Bounds on the pair-binding energy of the Petersen graph in the attractive Hubbard model

The 10 sites have one orbital each, and the 15 bonds are 1–2–3–4–5, 1–5, 1–6, 2–7, 3–8, 4–9, 5–10, 6–8, 6–9, 7–9, 7–10 and 8–10. The Hamiltonian is H = −t Σ hᵢⱼ + U Σ nᵢ↑nᵢ↓, where hᵢⱼ = Σσ (c†ᵢσ cⱼσ + h.c.) hops along a bond. Here t = 1 and U = −1, so energies are in units of t.

E(N) is the lowest energy of this finite lattice model with N electrons and any spin. We bound Δ = E(12) + E(10) − 2E(11).

Bounds are rounded outwards (lower ones down, upper ones up, after a tiny safety margin that can shift even round values). Differences and percentages come from the printed numbers.

The one-electron levels are −3, −1 (five times) and 2 (four times), so 11 free electrons leave an open shell, with nine in the five orbitals at −1.

energy | N = 10 | N = 11 | N = 12 | second difference
free electrons | −14.000 | −15.000 | −16.000 | 0.000
least interaction energy | −5 | −5 | −6 | −1
best determinant found (upper bounds) | −16.690 | −18.015 | −19.599 | −0.259
Lanczos vector (upper bounds) | −17.024 | −18.127 | −19.711 | −0.481

The Lanczos vectors have spins 0, 1/2 and 0. To prove Δ < 0, a lower bound on E(11) must exceed the mean of its neighbours' upper bounds, −18.3675. For each N we minimize ⟨H⟩ over moments for which ⟨A†B⟩ is a positive semidefinite matrix and ⟨A†(Σnᵢ − N)⟩ = 0, averaging over the 120 permutations of the sites that preserve H, and verify the dual solution in interval arithmetic. For N = 11 every multiplet has a member with total Sᶻ = ½, so that is fixed too. Rung 0 draws A and B from 1, cᵢσ, nᵢ, nᵢ↑nᵢ↓, cᵢ↑cᵢ↓ and the spins Sᵢ, and each later rung adds a family, all together with adjoints, spin-rotated images and i ↔ j.

rung | added | most moments | seconds | E(10) ≥ | E(11) ≥ | E(12) ≥ | Δ ≥ | Δ ≤
0 | – | 23 | 0.1 | −19.001 | −20.001 | −22.001 | −4.748 | 3.267
1 | nᵢ↓cᵢ↑ on the 10 sites | 31 | 0.1 | −17.559 | −18.325 | −19.765 | −1.070 | −0.085
2 | c†ⱼ↓cᵢ↑cᵢ↓ on the 15 bonds | 56 | 0.2 | −17.522 | −18.289 | −19.759 | −1.027 | −0.157
3 | nᵢcⱼ↑ on the 15 bonds | 91 | 0.4 | −17.119 | −18.203 | −19.730 | −0.595 | −0.329
4 | c†c and cc on all 45 pairs (the D, Q and G conditions) | 168 | 1.6 | −17.051 | −18.161 | −19.718 | −0.515 | −0.413
5 | c†ₖ↓cᵢ↑cᵢ↓ on the 30 pairs i, k two bonds apart | 247 | 3.0 | −17.050 | −18.154 | −19.715 | −0.511 | −0.427
6 | nᵢcₖ↑ on the 30 pairs i, k two bonds apart | 305 | 5.3 | −17.045 | −18.144 | −19.714 | −0.505 | −0.447
7 | Sᶻᵢcⱼ↑ + S⁻ᵢcⱼ↓ on the 15 bonds | 385 | 8.2 | −17.036 | −18.139 | −19.713 | −0.495 | −0.457

Rung 1 is the first to prove Δ < 0, so no chemical potential makes N = 11 the ground state. Moving one electron between two separate copies that hold 11 each lowers their total energy by 0.457 to 0.495. Rung 3 shows that the determinants' −0.259 is too high. The last brackets on the three energies are 0.012, 0.012 and 0.002 wide, which makes that on Δ 0.038 wide, or 7.9% of the trial states' |Δ|.

Rung 7 gives these bounds when it is told less about the sector. With only the mean number fixed, it admits an equal mixture of 10 and 12 electrons, so no list of operators could prove Δ < 0.

rung 7 with | E(10) ≥ | E(11) ≥ | E(12) ≥ | Δ ≥ | Δ ≤
no condition on Sᶻ | −17.036 | −18.292 | −19.713 | −0.495 | −0.151
only ⟨Σnᵢ⟩ = N | −17.036 | −18.378 | −19.713 | −0.495 | 0.021

These are some of the last rung's uncertified moments, with the symmetry-averaged trial states' in brackets.

moment | N = 10 | N = 11 | N = 12
⟨n₁⟩ | 1.000 (1.000) | 1.100 (1.100) | 1.200 (1.200)
Σ⟨nᵢ↑nᵢ↓⟩ | 3.171 (3.148) | 3.285 (3.255) | 3.829 (3.824)

Around other electron numbers, rung 7 gives:

N | E(N) ≥ | E(N) ≤ | Δ ≥ | trial Δ | Δ ≤
7 | −12.764 | −12.713 | – | – | –
8 | −14.338 | −14.322 | 0.405 | 0.503 | 0.535
9 | −15.475 | −15.428 | −0.518 | −0.490 | −0.396
10 | −17.036 | −17.024 | 0.434 | 0.493 | 0.517
11 | −18.139 | −18.127 | −0.495 | −0.481 | −0.457
12 | −19.713 | −19.711 | 2.973 | 2.992 | 2.996
13 | −18.310 | −18.303 | −0.403 | −0.398 | −0.384
14 | −17.296 | −17.293 | 0.393 | 0.408 | 0.414
15 | −15.883 | −15.875 | – | – | –